Uncertainty principles compared for an octic potential in three dimensions

(a) A particle in three dimensions has H = −∇² + V with V = r⁸/2 (ħ²/2m = 1). E₀ is its lowest energy. Find which inequalities for the kinetic energy T bound E₀, and how well.
(b) E₀ is its lowest energy with angular momentum ℓ = 2. The rest is as in (a).
(c) E₀ is its lowest energy with angular momentum ℓ = 3. The rest is as in (a).

Bounds are rounded outwards (lower ones down, upper ones up). Gaps and percentages come from the rounded numbers as printed.

(a) The ground state has no node, so work among radial states. Here ∇²ψ = ψ″ + 2ψ′/r, with weight r².

The radial field r^q has divergence (q + 2)r^(q − 1), so Cauchy–Schwarz gives 4T⟨r^(2q)⟩ ≥ (q + 2)²⟨r^(q − 1)⟩². The power means ⟨r^k⟩^(1/k) grow with k.

Hardy, q = −1. T ≥ (1/4)⟨1/r²⟩, so H ≥ U = r⁸/2 + 1/(4r²), and
  r²(U − 7/15) = r¹⁰/2 − 7r²/15 + 1/4 = (r² − 2/3)²(r⁶/2 + 207r⁴/320 + 51r²/80 + 9/16) + 19r⁸/960 + r⁶/360 ≥ 0
gives E₀ ≥ 7/15 > 0.46.

Coulomb, q = 0. With s = 1/⟨1/r⟩, T ≥ 1/s², while ⟨r⁸⟩ ≥ s⁸. So ⟨H⟩ ≥ F = s⁸/2 + 1/s², and
  s²(F − 7/5) = s¹⁰/2 − 7s²/5 + 1 = (s² − 4/5)²(s⁶/2 + 4s⁴/5 + 24s²/25 + 3/125) + (s² − 247/250)² + 531/62500 ≥ 0
gives E₀ ≥ 7/5 = 1.4.

Heisenberg, q = 1. With s = √⟨r²⟩, T ≥ 9/(4s²), while ⟨r⁸⟩ ≥ s⁸. So ⟨H⟩ ≥ F = s⁸/2 + 9/(4s²), and
  s²(F − 137/50) = s¹⁰/2 − 137s²/50 + 9/4 = s²(s² − 1)²(s⁴/2 + s² + 3/2) + 2(s² − 53/50)² + 7/2500 ≥ 0
gives E₀ ≥ 137/50 = 2.74.

Upper bound. The mean energy of any trial state is at least E₀. The state ψ = e^(−ar²/2) has ⟨rⁿ⁺²⟩/⟨rⁿ⟩ = (n + 3)/(2a), and kinetic energy 3a/2. So ⟨H⟩ = 3a/2 + 945/(32a⁴), which has a minimum near a = 2.39, and a = 5/2 gives E₀ ≤ 15/4 + 189/250 = 2253/500 < 4.51.

A more flexible state does better. Take ψ = (1 + 7r²/4)φ with φ = e^(−7r²/4), so that ψ′/φ = −49r³/8. Averaging over the normalized φ², ⟨rⁿ⁺²⟩/⟨rⁿ⟩ = (n + 3)/7, so ⟨r²⟩ = 3/7, ⟨r⁴⟩ = 15/49, ⟨r⁶⟩ = 15/49, ⟨r⁸⟩ = 135/343, ⟨r¹⁰⟩ = 1485/2401 and ⟨r¹²⟩ = 19305/16807. Then
  norm = ⟨49r⁴/16 + 7r²/2 + 1⟩ = 15/16 + 3/2 + 1 = 55/16
  kinetic = ⟨2401r⁶/64⟩ = 735/64
  potential = ⟨49r¹²/32 + 7r¹⁰/4 + r⁸/2⟩ = 19305/10976 + 1485/1372 + 135/686 = 33345/10976
and E₀ ≤ (735/64 + 33345/10976)/(55/16) = 63759/15092 < 4.23.

So 2.74 ≤ E₀ ≤ 4.23, a gap of 36% of the zero-point energy. Numerically (uncertified) E₀ ≈ 4.140. On the same scale the lower bounds 0.46, 1.40 and 2.74 miss it by 89%, 66% and 34%, and the upper bounds 4.51 and 4.23 by 8.9% and 2.2%.

(b) Writing ψ = r²Yf(r), with Y a spherical harmonic, makes f a radial function in 7 dimensions, with ∇²f = f″ + 6f′/r and weight r⁶.

The radial field r^q has divergence (q + 6)r^(q − 1), so Cauchy–Schwarz gives 4T⟨r^(2q)⟩ ≥ (q + 6)²⟨r^(q − 1)⟩².

Hardy, q = −1. T ≥ (25/4)⟨1/r²⟩, so H ≥ U = r⁸/2 + 25/(4r²), and
  r²(U − 3125/512) = r¹⁰/2 − 3125r²/512 + 25/4 = (r² − 5/4)²(r⁶/2 + 5r⁴/4 + 75r²/32 + 125/32) + 75/512 ≥ 0
gives E₀ ≥ 3125/512 > 6.10.

Coulomb, q = 0. With s = 1/⟨1/r⟩, T ≥ 9/s², while ⟨r⁸⟩ ≥ s⁸. So ⟨H⟩ ≥ F = s⁸/2 + 9/s², and
  s²(F − 33/4) = s¹⁰/2 − 33s²/4 + 9 = s²(s² − 4/3)²(s⁴/2 + 4s²/3 + 8/3) + (128/27)(s² − 11/8)² + 5s²/108 + 1/27 ≥ 0
gives E₀ ≥ 33/4 = 8.25.

Heisenberg, q = 1. With s = √⟨r²⟩, T ≥ 49/(4s²), while ⟨r⁸⟩ ≥ s⁸. So ⟨H⟩ ≥ F = s⁸/2 + 49/(4s²), and
  s²(F − 21/2) = s¹⁰/2 − 21s²/2 + 49/4 = s²(s² − 3/2)²(s⁴/2 + 3s²/2 + 27/8) + (27/4)(s² − 193/144)² + 383/3072 ≥ 0
gives E₀ ≥ 21/2 = 10.5.

Upper bound. The state f = e^(−ar²/2) has ⟨rⁿ⁺²⟩/⟨rⁿ⟩ = (n + 7)/(2a), and kinetic energy 7a/2. So ⟨H⟩ = 7a/2 + 9009/(32a⁴), which has a minimum near a = 3.17, and a = 3 gives E₀ ≤ 21/2 + 1001/288 = 4025/288 < 13.98.

A more flexible state does better. Take f = (1 + 3r²)φ with φ = e^(−9r²/4), so that f′/φ = 3r/2 − 27r³/2. Averaging over the normalized φ², ⟨rⁿ⁺²⟩/⟨rⁿ⟩ = (n + 7)/9, so ⟨r²⟩ = 7/9, ⟨r⁴⟩ = 7/9, ⟨r⁶⟩ = 77/81, ⟨r⁸⟩ = 1001/729, ⟨r¹⁰⟩ = 5005/2187 and ⟨r¹²⟩ = 85085/19683. Then
  norm = ⟨9r⁴ + 6r² + 1⟩ = 7 + 14/3 + 1 = 38/3
  kinetic = ⟨729r⁶/4 − 81r⁴/2 + 9r²/4⟩ = 693/4 − 63/2 + 7/4 = 287/2
  potential = ⟨9r¹²/2 + 3r¹⁰ + r⁸/2⟩ = 85085/4374 + 5005/729 + 1001/1458 = 59059/2187
and E₀ ≤ (287/2 + 59059/2187)/(38/3) < 13.47.

So 10.50 ≤ E₀ ≤ 13.47, a gap of 22% of the height above the bottom of the well. Numerically (uncertified) E₀ ≈ 13.203. On the same scale the lower bounds 6.10, 8.25 and 10.50 miss it by 54%, 38% and 20%, and the upper bounds 13.98 and 13.47 by 5.9% and 2.0%.

(c) Writing ψ = r³Yf(r), with Y a spherical harmonic, makes f a radial function in 9 dimensions, with ∇²f = f″ + 8f′/r and weight r⁸.

The radial field r^q has divergence (q + 8)r^(q − 1), so Cauchy–Schwarz gives 4T⟨r^(2q)⟩ ≥ (q + 8)²⟨r^(q − 1)⟩².

Hardy, q = −1. T ≥ (49/4)⟨1/r²⟩, so H ≥ U = r⁸/2 + 49/(4r²), and
  r²(U − 21/2) = r¹⁰/2 − 21r²/2 + 49/4 = r²(r² − 3/2)²(r⁴/2 + 3r²/2 + 27/8) + (27/4)(r² − 193/144)² + 383/3072 ≥ 0
gives E₀ ≥ 21/2 = 10.5.

Coulomb, q = 0. With s = 1/⟨1/r⟩, T ≥ 16/s², while ⟨r⁸⟩ ≥ s⁸. So ⟨H⟩ ≥ F = s⁸/2 + 16/s², and
  s²(F − 105/8) = s¹⁰/2 − 105s²/8 + 16 = (s² − 3/2)²(s⁶/2 + 3s⁴/2 + 27s²/8 + 23/4) + (s² − 7/4)² + s²/32 ≥ 0
gives E₀ ≥ 105/8 > 13.1.

Heisenberg, q = 1. With s = √⟨r²⟩, T ≥ 81/(4s²), while ⟨r⁸⟩ ≥ s⁸. So ⟨H⟩ ≥ F = s⁸/2 + 81/(4s²), and
  s²(F − 63/4) = s¹⁰/2 − 63s²/4 + 81/4 = (s² − 3/2)²(s⁶/2 + 3s⁴/2 + 27s²/8 + 69/64) + (363/64)(s² − 39/22)² ≥ 0
gives E₀ ≥ 63/4 > 15.7.

Upper bound. The state f = e^(−ar²/2) has ⟨rⁿ⁺²⟩/⟨rⁿ⟩ = (n + 9)/(2a), and kinetic energy 9a/2. So ⟨H⟩ = 9a/2 + 19305/(32a⁴), which has a minimum near a = 3.51, and a = 7/2 gives E₀ ≤ 63/4 + 19305/4802 = 189873/9604 < 19.8.

So 15.7 ≤ E₀ ≤ 19.8, a gap of 22% of the height above the bottom of the well. Numerically (uncertified) E₀ ≈ 18.95. On the same scale the lower bounds 10.5, 13.1 and 15.7 miss it by 45%, 31% and 17%, and the upper by 4.5%.